Weighted clusters for the spin-1 bilinear-biquadratic model on the pendant-spin pyrochlore lattice, J = (−1, −1), b = 4

Spins 1 sit on the infinite pyrochlore lattice with one extra site hanging from every site. Its 3D cell has eight sites (A1 to A4, B1 to B4), and A2(0,−1,0) is A2 shifted by (0,−1,0) cells. Each cell's 16 bonds form two symmetry classes:
class 1, J₁ = −1: A1–A2, A1–A2(0,−1,0), A1–A3, A1–A3(−1,0,0), A1–A4, A1–A4(0,0,1), A2–A3, A2–A3(−1,1,0), A2–A4, A2–A4(0,1,1), A3–A4, A3–A4(1,0,1) (making a connected net)
class 2, J₂ = −1: A1–B3, A2–B2, A3–B4, A4–B1 (to the pendant sites, making dimers)
H = Σ J [Sᵢ·Sⱼ + b (Sᵢ·Sⱼ)²] counts each bond once, with b = 4 and ħ = 1. Bound the ground-state energy per site, e.

Bounds are rounded outwards (lower ones down, upper ones up), and a tiny safety margin can shift even round values. Gaps and percentages come from the printed numbers.

Let c₁, c₂ be the means of ⟨S·S⟩ over each class and q₁, q₂ those of ⟨(S·S)²⟩ over each class. Then e = −1.5 c₁ − 0.5 c₂ − 6q₁ − 2q₂. One bond has S·S = −2, −1, 1 at total spin 0, 1, 2, with levels −14, −3, −5. Term by term, e ≥ −2 × 14 = −28.0000.

Any state bounds e from above. These repeat a unit along the given cell vectors, perhaps with commuting or disjoint gates on top, so that interval arithmetic can evaluate them on the infinite lattice.
optimized unit | repeated by | e ≤
eight unentangled spins | (1,0,0) (0,1,0) (0,0,1) | −16 + 10⁻⁶
two 8-site clusters | (1,0,0) (1,−1,1) (0,1,1) | −16.7395
one 8-site cluster joined by one 3-site gate | (1,0,0) (0,1,0) (0,0,1) | −16.8694

For Anderson's cluster bound, spread one cell's total couplings, −12 for c₁, −4 for c₂, −48 for q₁ and −16 for q₂, over the matching terms in a cluster, to make an operator W. Averaged over its symmetry copies, ⟨W⟩ = 8e in the ground state, so e ≥ λ/8 for its lowest eigenvalue λ. The weights can be tuned, and other terms added with weights that cancel over equivalent places, since neither changes that average. These are six of 26 clusters tried with tuned weights, each the best trade-off of bound and simplicity in its size range, except V, picked as a weaker contrast:
I, a class-1 triangle with one of its 13 neighbours: A1, A2, A4, B2
II, a class-1 tetrahedron with one of its 16 neighbours: A1, A2, A3, A4, B2
III, A1 with six of its seven neighbours: A1, A2(0,−1,0), A3(−1,0,0), A4(0,0,1), A3, A4, B3
IV, A1 with its seven neighbours: A1, B3, A2, A3, A4, A2(0,−1,0), A3(−1,0,0), A4(0,0,1)
V, a class-1 tetrahedron with four of its 16 neighbours: A1, A2, A3, A4, B1, B2, B3, B4
VI, A1 with its seven neighbours and one further site: A1, A2(0,−1,0), A3(−1,0,0), A4(0,0,1), A2, A3, A4, B3, B2(0,−1,0)

The table has certified lower bounds on e, with the number of free weights in brackets. The gap is from a row's best bound to the best trial state's energy, relative to 6.2027, that state's depth below the infinite-temperature energy −32/3.
cluster | sites | bonds by class | equal weights | tuned weights | added pair terms | added four-site terms | gap | seconds
I | 4 | 3+1 | −20.6950 | −20.0001 (2) | none free | none free | 50% | <0.1
II | 5 | 6+1 | −19.3825 | −18.7270 (2) | none free | none free | 30% | 0.2
III | 7 | 9+1 | −19.3862 | −17.9790 (10) | −17.9728 (16) | −17.9727 (47) | 18% | 2
IV | 8 | 12+1 | −19.1705 | −17.8336 (2) | none free | none free | 16% | 0.6
V | 8 | 6+4 | −18.4418 | none free | none free | none free | 25% | 0.1
VI | 9 | 12+2 | −18.8256 | −17.6836 (16) | −17.5494 (32) | not run | 11% | 16
On VI, tuned weights close 58% of the gap from −18.8256 and added pair terms 6.9%. The 7 sites of III beat the 8 of V by 0.4691.

Number the sites of IV from 1 to 8. Each row's terms share its weight evenly.
for | terms | equal weight | mean in a ground state of that W | tuned weight
c₁ | 1–3, 1–4, 1–5, 1–6, 1–7, 1–8 | −6 | −0.072 | −28.4
c₁ | 3–4, 3–5, 4–5, 6–7, 6–8, 7–8 | −6 | −0.641 | 16.4
c₂ | 1–2 | −4 | −1.566 | −4
q₁ | 1–3, 1–4, 1–5, 1–6, 1–7, 1–8 | −24 | 1.811 | −66.7
q₁ | 3–4, 3–5, 4–5, 6–7, 6–8, 7–8 | −24 | 2.641 | 18.7
q₂ | 1–2 | −16 | 3.566 | −16
Equal weights let q₁ be 1.811 on 1–3 but 2.641 on the equivalent 3–4. Tuning gives these two terms the weights −11 and 3.1, and both means become 2.208 in a mixture of the tuned W's lowest states. For total Sᶻ = 0, 1, 2, 3, 4, W's lowest levels are −142.6690, −141.0997, −141.0997, −137.9951, −137.1117, and no other sector goes below the least of them. With these rounded weights, interval Cholesky factorization proves W ≥ −142.6691, so e ≥ −17.8337. The table's −17.8336 comes from a separate certificate, with the weights tuned to seven decimals.

The best lower bound is the table's entry for VI with added pair terms, whose certificate isn't printed. So −17.5494 ≤ e ≤ −16.8694, which is 0.8694 to 1.5494 below the unentangled state's −16.
uncertified mean | optimum of cluster VI | best trial state | difference × coefficient in e
c₁ | −0.2343 | −0.1671 | −0.1008
c₂ | −0.4747 | −0.5677 | 0.0465
q₁ | 2.2034 | 2.0556 | 0.8868
q₂ | 2.4589 | 2.5350 | −0.1522
The last column adds up to 0.6803, which differs from cluster VI's gap of 0.6800 owing to rounding.

Retuning cluster IV, without added terms, at other values of b gives these bounds, beside its uncertified means:
b | e ≥ | c₁ | c₂ | q₁ | q₂
1 | −4.0001 | 0.21 | 0.21 | 1.79 | 1.79
2 | −8.5970 | −0.25 | −0.50 | 2.24 | 2.50
3 | −13.2128 | −0.24 | −0.58 | 2.22 | 2.58
5 | −22.4566 | −0.23 | −0.65 | 2.20 | 2.65
6 | −27.0807 | −0.22 | −0.66 | 2.20 | 2.66
8 | −36.3304 | −0.22 | −0.69 | 2.19 | 2.69
Used as a trial state at another b, the original ground state has energy e + (−1.5 q₁ − 0.5 q₂)(b − 4), which can't be below that row's bound. Since e ≤ −16.8694, b = 8 gives 1.5 q₁ + 0.5 q₂ ≤ (−36.3304 + 16.8694)/(−4) ≤ 4.866 and b = 1 gives 1.5 q₁ + 0.5 q₂ ≥ (−4.0001 + 16.8694)/3 ≥ 4.289.